Weighted clusters for the SU(5) Heisenberg model on the tetragonal lattice, J = (1, 0.3)

SU(5) spins, each with five colours, sit on the infinite tetragonal lattice (square layers in a simple stack). Its 3D cell has one site (A), and A(1,0,0) is A shifted by (1,0,0) cells. Each cell's three bonds form two symmetry classes:
class 1, J₁ = 1: A–A(1,0,0), A–A(0,1,0) (in a layer, making sheets)
class 2, J₂ = 0.3: A–A(0,0,1) (between layers, making chains)
H = Σ J Pᵢⱼ counts each bond once. Pᵢⱼ swaps two sites' colours. Bound the ground-state energy per site, e.

Bounds are rounded outwards (lower ones down, upper ones up), and a tiny safety margin can shift even round values. Unless stated otherwise, gaps and percentages come from the printed numbers.

Let p₁, p₂ be the means of ⟨P⟩ over each class. Then e = 2p₁ + 0.3 p₂. The contents of Young diagrams with at most five rows show p₁ ≥ −1 on a bond and 4p₁ + 2p₂ ≥ −4 on a six-arm star (A, A(1,0,0), A(−1,0,0), A(0,1,0), A(0,−1,0), A(0,0,1), A(0,0,−1)). Multiplying by 1.4 and 0.15 and summing gives e ≥ −2.0000.

Any state bounds e from above. These repeat a unit along the given cell vectors, perhaps with commuting or disjoint gates on top, so that interval arithmetic can evaluate them on the infinite lattice.
optimized unit | repeated by | e ≤
two unentangled spins | (1,1,0) (1,0,1) (0,1,1) | 10⁻⁶
two 6-site clusters | (2,−1,−1) (1,2,0) (1,0,2) | −0.7881
two 6-site clusters joined by six 2-site gates | (2,−1,−1) (1,2,0) (1,0,2) | −0.8295

For Anderson's cluster bound, spread one cell's total couplings, 2 for p₁ and 0.3 for p₂, over the matching terms in a cluster, to make an operator W. Averaged over its symmetry copies, ⟨W⟩ = e in the ground state, so e ≥ λ for its lowest eigenvalue λ. The weights can be tuned, and other terms added with weights that cancel over equivalent places, since neither changes that average. These are four of 21 clusters tried with tuned weights, each the best trade-off of bound and simplicity in its size range, except III, picked as a weaker contrast:
I, a class-2 bond with one of its ten neighbours: A, A(0,0,1), A(−1,0,0)
II, A with its six neighbours: A, A(0,0,1), A(0,0,−1), A(1,0,0), A(−1,0,0), A(0,1,0), A(0,−1,0)
III, a square with three of its 16 neighbours: A, A(1,0,0), A(1,0,1), A(0,0,1), A(−1,0,0), A(−1,0,1), A(0,0,−1)
IV, A with its six neighbours and two further sites: A, A(−1,0,0), A(0,0,1), A(0,0,−1), A(1,0,0), A(0,1,0), A(0,−1,0), A(−1,1,0), A(−1,−1,0)

The table has certified lower bounds on e, with the number of free weights in brackets. The gap is from a row's best bound to the best trial state's energy, relative to 1.2895, that state's depth below the infinite-temperature energy 0.46.
cluster | sites | bonds by class | equal weights | tuned weights | added pair terms | added three-site terms | gap | seconds
I | 3 | 1+1 | −2.3001 | none free | none free | not run | 114% | <0.1
II | 7 | 4+2 | −1.9598 | none free | none free | none free | 88% | 0.2
III | 7 | 4+4 | −2.1032 | −2.0933 (3) | −2.0932 (6) | −2.0932 (16) | 98% | 0.6
IV | 9 | 8+2 | −1.6424 | −1.5258 (4) | −1.4985 (11) | not run | 52% | 2
On IV, tuned weights close 14% of the gap from −1.6424 and added pair terms 3.4%.

Number the sites of IV from 1 to 9. Each row's terms share its weight evenly.
for | terms | equal weight | mean in a ground state of that W | tuned weight
p₁ | 1–2 | 0.25 | −0.269 | 0.48
p₁ | 1–5 | 0.25 | −0.907 | 0.224
p₁ | 1–6, 1–7 | 0.5 | −0.466 | 0.602
p₁ | 2–8, 2–9 | 0.5 | −0.884 | 0.463
p₁ | 6–8, 7–9 | 0.5 | −0.859 | 0.231
p₂ | 1–3, 1–4 | 0.3 | −0.812 | 0.3
Equal weights let p₁ be −0.907 on 1–5 but −0.269 on the equivalent 1–2. Tuning gives these two terms the weights 0.22 and 0.48, and both means become −0.734 in a mixture of the tuned W's lowest states. For the Young diagrams [5,1,1,1,1], [2,2,2,2,1], [3,2,2,1,1], [4,2,1,1,1], [3,3,1,1,1], W's lowest levels are −1.5259, −1.5259, −1.5257, −1.5257, −1.5205, and no other sector goes below the least of them. With these rounded weights, interval Cholesky factorization proves W ≥ −1.5260, so e ≥ −1.5260. The table's −1.5258 comes from a separate certificate, with the weights tuned to seven decimals.

That optimum still tells apart operators that the lattice makes equivalent. Added terms equalize the sets (a), (b) and (c) in turn, each the best of up to four tried, using six of the seven further free weights.
set | added terms | mean just before its turn | weight
(a) | P on 1–8, 1–9 | −0.221 | 0.187
(a) | P on 2–6, 2–7 | −0.467 | −0.072
(a) | P on 5–6, 5–7 | −0.494 | −0.115
(b) | P on 2–5 | −0.443 | −0.041
(b) | P on 6–7 | −0.324 | −0.014
(b) | P on 8–9 | −0.161 | 0.055
(c) | P on 2–3, 2–4 | 0.219 | 0.017
(c) | P on 3–5, 4–5 | −0.298 | −0.001
(c) | P on 3–6, 3–7, 4–6, 4–7 | −0.081 | −0.016
The six earlier weights are now 0.403, 0.431, 0.821, 0.155, 0.19, 0.3. With this rounding, W ≥ −1.4995, so e ≥ −1.4995, a gain of 0.0265. With unrounded weights, the three steps bring 57%, 30% and 13% of the gain. The table's −1.4985 comes from a separate certificate, with all eleven free weights tuned to seven decimals.

The best lower bound is the table's entry for IV with added pair terms, whose certificate isn't printed. So −1.4985 ≤ e ≤ −0.8295, which is 0.8295 to 1.4985 below the unentangled state's 0.
uncertified mean | optimum of cluster IV | best trial state | difference × coefficient in e
p₁ | −0.7288 | −0.4464 | 0.5648
p₂ | −0.1363 | 0.2109 | 0.1042
The last column adds up to 0.6690, which is cluster IV's gap.

Reusing cluster II, without added terms, at other values of J₂ gives these bounds, beside its uncertified means:
J₂ | e ≥ | p₁ | p₂
−0.3 | −2.0803 | −0.99 | 0.33
−0.1 | −2.0223 | −1.00 | 0.24
0.1 | −1.9823 | −1.00 | 0.16
0.5 | −1.9538 | −0.97 | −0.01
0.7 | −1.9627 | −0.95 | −0.08
1.1 | −2.1001 | −0.50 | −1.00